Ising network of seven spins with a mode that stretches two bonds

With Pauli matrices X, Y, Z, and no cut-off on the quanta, whose energy is the unit,
H = h + a†a + gV(a + a†), g = 0.6,
h = 0.5(X₁ + X₂ + X₃ + X₄ + X₅ + X₆ + X₇) + Z₁Z₂ + Z₂Z₃ + Z₂Z₄ + Z₂Z₆ + Z₃Z₄ + Z₄Z₅ + Z₄Z₆ + Z₆Z₇,
V = Z₂Z₆ + Z₃Z₄.
Enclose the lowest energy E.

Bounds are rounded outwards (lower ones down, upper ones up). Gaps come from the printed numbers.

h has the lowest level −6.618. With |A|² = A†A, dropping |a + gV|² leaves h − 0.36V² ≥ −7.983, where
V² = 2 + 2Z₂Z₃Z₄Z₆.
The bound ignores the commutators
C = [h, V] = −i(Y₂Z₆ + Z₂Y₆ + Y₃Z₄ + Z₃Y₄),
D = [V, C] = −2(X₂ + X₃ + X₄ + X₆),
C†C = 4 + 2(X₂X₆ + X₃X₄) + 2(Y₂Y₃Z₄Z₆ + Y₂Z₃Y₄Z₆ + Z₂Y₃Z₄Y₆ + Z₂Z₃Y₄Y₆).

Eigenstates have ⟨[H, Va]⟩ = ⟨(C − V)a − gV²⟩ = 0. Adding cg times this and its adjoint turns the square into |a + g(1 − c)V − gcC|², and leaves h − g²[(1 + c²)V² − c(1 − c)D + c²C†C]. Its lowest level, a lower bound on E for any c, is at least −7.973 at c = 0.02, −7.969 at 0.03, −7.964 at 0.05, −7.965 at 0.1 and −7.984 at 0.15 (near the best of eleven values tried, 40 ms in all). For c = 0.05 the operator is
h − 0.3609V² + 0.0171D − 0.0009C†C = −0.7254 + 0.5(X₁ + X₅ + X₇) + 0.4658(X₂ + X₃ + X₄ + X₆) + Z₁Z₂ + Z₂Z₃ + Z₂Z₄ + Z₂Z₆ + Z₃Z₄ + Z₄Z₅ + Z₄Z₆ + Z₆Z₇ − 0.0018(X₂X₆ + X₃X₄) − 0.0018(Y₂Y₃Z₄Z₆ + Y₂Z₃Y₄Z₆ + Z₂Y₃Z₄Y₆ + Z₂Z₃Y₄Y₆) − 0.7218Z₂Z₃Z₄Z₆.

The adiabatic bound works with the coordinate q = (a + a†)/2 instead. The zero-point energy of an oscillator of frequency κ gives a†a ≥ (1 − κ²)q² − (1 − κ)/2, and what is left can be minimized at each q. The lowest level of h + 1.2qV is concave in q, so it lies above its chords, and its slope is at most 2.4 in size. At q = −1.4, −1.2, …, 1.4 it is at least −7.912, −7.455, −7.007, −6.572, −6.166, −5.909, −6.194, −6.618, −7.064, −7.519, −7.979, −8.444, −8.91, −9.379, −9.85. With κ = 0.15 the worst piece is −6.553 − 2.355q + 0.9775q² − 0.425, at q ≈ 1.205, so E ≥ −8.397. A finer and wider grid gives −8.397 at κ = 0.15, and a coherent state at q = 1.15 gives E ≤ −7.938.

Ritz gives −7.354 with 1 quantum, −7.686 with 2, −7.908 with 4 and −7.94404 with 8. From below, E ≥ x if every 128×128 pivot Fₙ = h + n − x − (n + 1)g²VFₙ₊₁⁻¹V is positive, where a completed square shows Fₙ ≥ n/2 for large n. With that and Ritz at 21 quanta, E is in [−7.9441435, −7.9441434] (0.2 s). Relative to the shift from h's level (≈ 1.33) the gaps are 2.9% (square), 1.5% (commutator) and 34% (adiabatic).

uncertified means | h | V² | D | C†C
lowest level at c = 0 | −6.60 | 3.85 | 1.57 | 4.16
at c = 0.05 | −6.59 | 3.87 | 1.45 | 4.15
Ritz state, with ⟨a†a⟩ ≈ 1.4 | −6.56 | 3.90 | 1.23 | 4.22

As g varies, with the lower bounds on the left:
g | square | commutator (c) | adiabatic (κ) | E | coherent state
0.15 | −6.701 | −6.699 (0.1) | −6.919 (0.7) | [−6.696, −6.695] | −6.693
0.3 | −6.954 | −6.945 (0.1) | −7.289 (0.45) | [−6.936, −6.935] | −6.930
0.45 | −7.379 | −7.364 (0.1) | −7.769 (0.3) | [−7.349, −7.348] | −7.343
0.6 | −7.983 | −7.964 (0.05) | −8.397 (0.15) | [−7.945, −7.944] | −7.938
0.9 | −9.734 | −9.710 (0.05) | −10.172 (0.1) | [−9.692, −9.691] | −9.688
1.2 | −12.218 | −12.196 (0.03) | −12.668 (0.05) | [−12.180, −12.179] | −12.177